15 particles with the Riesz repulsion 1/r⁹ in a periodic 3D cell

15 identical classical particles lie in a periodic cell of volume 15, which is the primitive cell of a bcc lattice. They and their images interact by v(r) = 1/r⁹. Enclose e₀, the least value of the energy per particle e.

Bounds, including those on the frustration, are rounded outwards (lower ones down, upper ones up). Gaps come from the printed bounds.

The edges are 2.691, 2.691, 2.691, and the wave exp(2πik·x) with indices (n₁ n₂ n₃) has k² = q/4.827, where q = n₁² + n₂² + n₃² + n₁n₂ + n₁n₃ + n₂n₃. Take Ewald's split v = s + w with s = ∫ exp(−τr²) τ^(7/2) dτ/Γ(9/2) over τ > π, and let a hat denote the Fourier transform. Then e = b + ½ Σ s(r) + ½ Σ m ŵ(k). The first sum is over a particle's partners and images, averaged over particles, and the second over k ≠ 0, with m = |Σ exp(2πik·x)|²/225. The constant is b = [ŵ(0) − w(0)]/2 = 0.8246. Both sums are nonnegative, so e₀ ≥ 0.82.

A Bravais lattice fits if its reciprocal basis has integer indices with determinant ±15. The best found are:
basis | q | first three r (partners) | ½ Σ s | ½ Σ m ŵ | e, at most
(2 −1 −2) (1 2 −1) (1 0 2) | 5, 5, 7 | 1.036 (2), 1.111 (8), 1.39 (4) | 1.376 | 0.251 | 2.452
(2 1 −1) (2 −2 −1) (1 1 −3) | 5, 5, 6 | 1.031 (2), 1.056 (4), 1.185 (4) | 1.509 | 0.258 | 2.592
(1 −2 −1) (2 −2 1) (2 1 −2) | 5, 5, 5 | 0.988 (2), 1.031 (2), 1.036 (2) | 1.909 | 0.285 | 3.019
(2 −1 −1) (1 −3 2) (1 0 2) | 3, 7, 7 | 0.897 (2), 0.949 (2), 1.031 (2) | 3.99 | 0.47 | 5.29
None of 304 numerical descents beats the first.

Following Delsarte and Yudin, move a function g(x) = Σ g_k cos(2πk·x)/15 from the first sum to the second. Both stay nonnegative if g lies below s summed over images and g_k ≥ −ŵ(k), and the bound rises by [g₀ − g(0)]/2. Linear programs find g, and Taylor bounds on boxes prove the inequality. Gaps are relative to the 1.63 between b and the upper bound. Unused waves have g_k = 0, so their ½ Σ m ŵ is dropped, which is listed for the best trial on the same scale. The relaxed (dual) optimum can give an unused wave an impossible m ≤ −0.002, and the first with k² < 5.5 is named.
q up to | waves | lower bound | gap | dropped | violated | seconds
1 | 12 | 0.97 | 91% | 15% | m(1 1 −1) = −0.60 | 0.07
3 | 42 | 1.782 | 41% | 15% | m(2 0 0) = −0.14 | 0.2
5 | 78 | 2.047 | 25% | 5.0% | m(3 1 −2) = −0.051 | 0.3
11 | 224 | 2.232 | 13% | under 0.1% | m(4 0 −2) = −0.036 | 0.3
17 | 428 | 2.238 | 13% | under 0.1% | – | 0.6
23 | 674 | 2.239 | 13% | under 0.1% | – | 0.4
So 2.239 ≤ e₀ ≤ 2.452.

Some waves of the best certificate, with m averaged over those related by symmetry (uncertified; 0 means zero within the solvers' tolerance):
indices | number | q | k | ŵ | ŵ + g_k | m, relaxed | m, trial
(1 0 0) | 12 | 1 | 0.455 | 2.01 | 6.02 | 0 | 0
(1 1 −1) | 6 | 2 | 0.644 | 0.873 | 2.60 | 0 | 0
(2 0 −1) | 24 | 3 | 0.788 | 0.393 | 0.943 | 0 | 0
(2 0 0) | 12 | 4 | 0.910 | 0.181 | 0.291 | 0 | 0
(2 1 −1) | 24 | 5 | 1.018 | 0.0847 | 0 | 0.091 | 0.17
(3 −1 −1) | 8 | 6 | 1.115 | 0.0401 | 0 | 0.47 | 0
(3 0 −1) | 48 | 7 | 1.204 | 0.0192 | 0 | 0.11 | 0.17
(2 2 −2) | 6 | 8 | 1.287 | 0.00923 | 0 | 0.49 | 0
(3 0 0) | 12 | 9 | 1.365 | 0.00447 | 0 | 0.0018 | 0
(3 1 −1) | 24 | 10 | 1.439 | 0.00218 | 0.013 | 0 | 0.17
Over all waves, and from unrounded values, the trial's ½ Σ (ŵ + g_k) m is 12% of the gap, with 12% from (3 1 −1), and its pairs' s − g is the rest.

The infinite fcc crystal has e = 2.2084. This cell provably frustrates it, by between 0.030 and 0.25 per particle.